Two-sided bounds on the ionization energies of InF

InF has a bond of 2.01 Å, with z pointing from In to F. Ĥ is the Coulomb Hamiltonian of 10 electrons (20 more are frozen) in 8 orbitals: 5σ² 6σ² 3π⁴ 7σ² of Hartree–Fock (RHF) in def2-TZVP (whose core potential replaces a further 28 electrons, not counted in the labels), and the span of their 3 most occupied MP2 natural virtuals. Its rounded integrals define a finite-basis problem, not the continuum one. Energies are in eV, with totals counted from E(RHF) = −288.756 Eh. The Fock levels are 5σ −27.73, 6σ −15.62, 3π −14.55, 7σ −9.59, 4π 19.78 and 8σ 21.95. Percentages are uncertified weights of vectors in excitations i → a of the RHF determinant (only the largest are listed).

ψ is the lowest of 328 ¹A₁ states (in C₂v). Bound the vertical ionization energies I₁ ≤ I₂ ≤ …, counted within each symmetry, to ²A₁ and ²B₂ states of InF⁺ in the same orbitals, with trial spaces of up to n + 1 holes and n particles (1h, 2h1p, …) and sharp floors under higher levels. Bounds are rounded outwards. Widths are taken from the printed bounds; other table entries, intermediate steps and diagnostics use unrounded values.

As exceptions, the intervals for I + ε and comparisons between bounds come from the printed numbers. In the tables, the Ritz value θ₁ is an upper bound, and so is rounded up.

A converged Temple bound fixes ψ's energy at −2.3083. Counted from there, Ritz values θ_j are upper bounds on I_j. Let W be the Gram matrix of their residuals, with W₁₁ = σ₁². Let β_m be level m + 1, rounded down after an untimed diagonalization and proved by a Cholesky factorization, so that I_(m+1) ≥ β_m. If θ_m < β_m, the eigenvalues of the m×m matrix θ_j δ_jk − W_jk/√((β_m − θ_j)(β_m − θ_k)) are lower bounds on I₁ to I_m (Lehmann; Temple for m = 1).

²A₁ has 616 states, beginning with 95% 7σ hole, 91% 6σ hole, 95% 5σ hole and 84% 3π 7σ → 4π, and β₁ = 14.02, β₂ = 27.45 and β₃ = 29.48. The bare 7σ hole has θ = 9.592 + 2.308, and 10% of its variance is from 2h1p terms; its largest part is 39% 6σ 3π 7σ → 4π 8σ. At 3h2p, θ₁ = 9.484, θ₂ = 14.238, W₁₁ = 15.45, W₂₂ = 23.66 and |W₁₂| = 3.976. Temple gives I₁ ≥ 9.484 − 15.45/(14.02 − 9.484) ≈ 6.07. For m = 2 the diagonal is 9.484 − 15.45/17.966 = 8.62 and 14.238 − 23.66/13.212 = 12.45, and the coupling 3.976/√(17.966×13.212) = 0.258, so I₁ ≥ 8.60 and I₂ ≥ 12.46.
space | size | ms | θ₁ | σ₁ | I₁ ≥ (m = 1) | I₁ ≥ (m = 2) | I₁ ≥ (m = 3) | I₂ without β₁ | I₃ without β₂
1h | 3 | 2 | 11.91 | 13.2 | −69.78 | −8.79 | – | [1.28, 17.93] | ≤ 30.04
2h1p | 26 | 2 | 11.25 | 11.1 | −32.93 | 1.20 | – | [11.09, 15.05] | ≤ 29.84
3h2p | 129 | 3 | 9.49 | 3.93 | 6.07 | 8.60 | 8.69 | [12.68, 14.24] | [19.99, 27.58]
4h3p | 334 | 12 | 9.42 | 2.67 | 7.86 | 9.01 | 9.05 | [13.89, 14.04] | [22.86, 27.54]
5h4p | 528 | 31 | 9.365 | 0.822 | 9.219 | 9.327 | 9.331 | [14.004, 14.022] | [27.05, 27.47]
6h5p | 602 | 37 | 9.3611 | 0.139 | 9.3568 | 9.3599 | 9.3600 | [14.0200, 14.0203] | [27.446, 27.460]
At 2h1p, m = 2 is 4.4 times as tight as Temple.

²B₂ has 588 states, beginning with 92% 3π hole, 49% 7σ² → 4π, 87% 3π 7σ → 8σ and 73% 3π 7σ → 8σ, and β₁ = 30.54, β₂ = 31.38 and β₃ = 32.99. The bare 3π hole has θ = 14.549 + 2.308, and 59% of its variance is from 2h1p terms; its largest part is 34% 3π² → 4π. At 2h1p, Temple gives I₁ ≥ 13.161 − 6.174²/(30.54 − 13.161) ≈ 10.96.
space | size | ms | θ₁ | σ₁ | I₁ ≥ (m = 1) | I₁ ≥ (m = 2) | I₁ ≥ (m = 3)
1h | 1 | 1 | 16.86 | 16.7 | −3.51 | – | –
2h1p | 20 | 2 | 13.17 | 6.17 | 10.96 | – | −227
3h2p | 117 | 3 | 12.82 | 5.20 | 11.28 | −1582 | −19.49
4h3p | 320 | 10 | 12.570 | 0.901 | 12.524 | 12.526 | 12.529
5h4p | 506 | 26 | 12.5653 | 0.367 | 12.5577 | 12.5580 | 12.5586
6h5p | 578 | 37 | 12.5645 | 0.0102 | 12.5644 | 12.5644 | 12.5644
At 3h2p, m = 2 is 1000 times looser than Temple.

The best bounds, including those from β, compare with Koopmans' theorem (ε is the Fock level, as rounded) as follows, for the distinct tabulated levels enclosed to within 2 eV:
state | largest part | I | width/I | Koopmans' −ε | I + ε
1 ²A₁ | 95% 7σ hole | [9.3600, 9.3611] | 0.012% | 9.59 | [−0.2300, −0.2289]
1 ²B₂ | 92% 3π hole | [12.5644, 12.5645] | 0.00080% | 14.55 | [−1.9856, −1.9855]
2 ²A₁ | 91% 6σ hole | [14.0200, 14.0203] | 0.0021% | 15.62 | [−1.6000, −1.5997]
3 ²A₁ | 95% 5σ hole | [27.45, 27.460] | 0.036% | 27.73 | [−0.280, −0.270]